The hyperfine ground state of a trapped electron with 62 nuclei

A spin 1/2, S₁, has H = Σ A S₁·I (model values, MHz) with 6 × ²³Na (I = 3/2, A = 40), 8 × ²³Na (I = 3/2, A = 24), 12 × ²³Na (I = 3/2, A = 20), 12 × ¹⁹F (I = 1/2, A = 15) and 24 × ³⁹K (I = 3/2, A = 2). Bound the lowest energy E₀.

Bounds are rounded outwards (lower ones down, upper ones up), term by term in the sums for δ. Errors come from the printed bounds.

E₀ is at least the sum of the minima of H's parts, and for spins a ≤ b a dot product lies between −a(b+1) and ab. Nucleus by nucleus, E₀ ≥ −6×40×(1/2)×(3/2 + 1) − 8×24×(1/2)×(3/2 + 1) − 12×20×(1/2)×(3/2 + 1) − 12×15×(1/2)×(1/2 + 1) − 24×2×(1/2)×(3/2 + 1) = −1035.

Call the groups' total spins S₂ to S₆. A star of bonds has no sign problem, so by Perron–Frobenius the ground state has each at its largest size, K = 6×3/2 = 9 for S₂, 8×3/2 = 12 for S₃, 12×3/2 = 18 for S₄, 12×1/2 = 6 for S₅ and 24×3/2 = 36 for S₆. Lieb–Mattis gives its total spin, S = |9 + 12 + 18 + 6 + 36 − 1/2| = 161/2. The collinear state gives E₀ ≤ −(1/2)×(40×9 + 24×12 + 20×18 + 15×6 + 2×36) = −585, and group by group E₀ ≥ −40×(1/2)×(9 + 1) − 24×(1/2)×(12 + 1) − 20×(1/2)×(18 + 1) − 15×(1/2)×(6 + 1) − 2×(1/2)×(36 + 1) = −635.5.

Slice the couplings into nested layers, each with one coupling to a sum of spins S(…):
  16 S₁·S₂ ≥ −16×(1/2)×(9 + 1) = −80
  4 S₁·S(2,3) ≥ −4×(1/2)×(21 + 1) = −44
  5 S₁·S(2,3,4) ≥ −5×(1/2)×(39 + 1) = −100
  13 S₁·S(2,3,4,5) ≥ −13×(1/2)×(45 + 1) = −299
  2 S₁·S(2…6) ≥ −2×(1/2)×(81 + 1) = −82
So E₀ ≥ −605.

For spin 1/2 and A > 0 the ground state has every group up and the central spin down, mixed with single flip-flops. Its energy is −ΣAK/2 − δ, where the secular equation reads δ = Σ A²K/(2ΣAK + 2δ − A). Here 2ΣAK = 2340 and A²K = 40²×9 = 14400, 24²×12 = 6912, 20²×18 = 7200, 15²×6 = 1350, 2²×36 = 144. The right side falls with δ, so upper and lower bounds alternate, starting from half the largest A:
  δ ≤ 20 gives δ ≥ 14400/2340 + 6912/2356 + 7200/2360 + 1350/2365 + 144/2378 ≥ 6.15 + 2.93 + 3.05 + 0.57 + 0.06 = 12.76
  δ ≥ 12.76 gives δ ≤ 14400/2325.52 + 6912/2341.52 + 7200/2345.52 + 1350/2350.52 + 144/2363.52 ≤ 6.2 + 2.96 + 3.07 + 0.58 + 0.07 = 12.88
So E₀ ≥ −(2340/4 + 12.88) = −597.88, and E₀ ≤ −597.76.

From above, couple spins of sizes a and b to c (a ⊗ b → c), step by step. In a coupled state Sᵢ acts as gᵢS(X) (projection theorem), with g = 1 at first. Joining X to Y adds the energy G times the product S(X)·S(Y), where G = Σ A gᵢgⱼ over the bonds between them:
  Align S(2,3,4,5) to 45: g = 2/15 for spin 6, 1/5 for spin 9, 4/15 for spin 12 and 2/5 for spin 18.
  S₁ with S(2,3,4,5), 1/2 ⊗ 45 → 89/2: product (2024.75 − 0.75 − 2070)/2 = −23, G = 40×(1/5) + 24×(4/15) + 20×(2/5) + 15×(2/15) = 24.4, energy −561.2; g scales by (0.75 − 23)/2024.75 = −1/91 and 92/91.
  S(1…5) with S₆, 89/2 ⊗ 36 → 161/2: product (6560.75 − 2024.75 − 1332)/2 = 1602, G = 2×(−1/91) = −2/91, energy −3204/91.
So E₀ ≤ −561.2 − 3204/91 < −596.40, with S = 161/2.

Diagonalizing 6 states certifies −597.849 ≤ E₀ ≤ −597.848 MHz. Measured from the upper end, and relative to the 12.848 that it gains below the collinear state, the errors are 3402% for nuclei, 293% for groups, 56% for layers, 0.25% for δ's lower bound on E₀ and 11% for the coupled state. At total Sᶻ = 161/2, ⟨Sᶻ⟩ ≈ −0.489 for S₁, 8.995 for S₂, 11.998 for S₃, 17.997 for S₄, 6.000 for S₅ and 36.000 for S₆, which add up to it apart from rounding.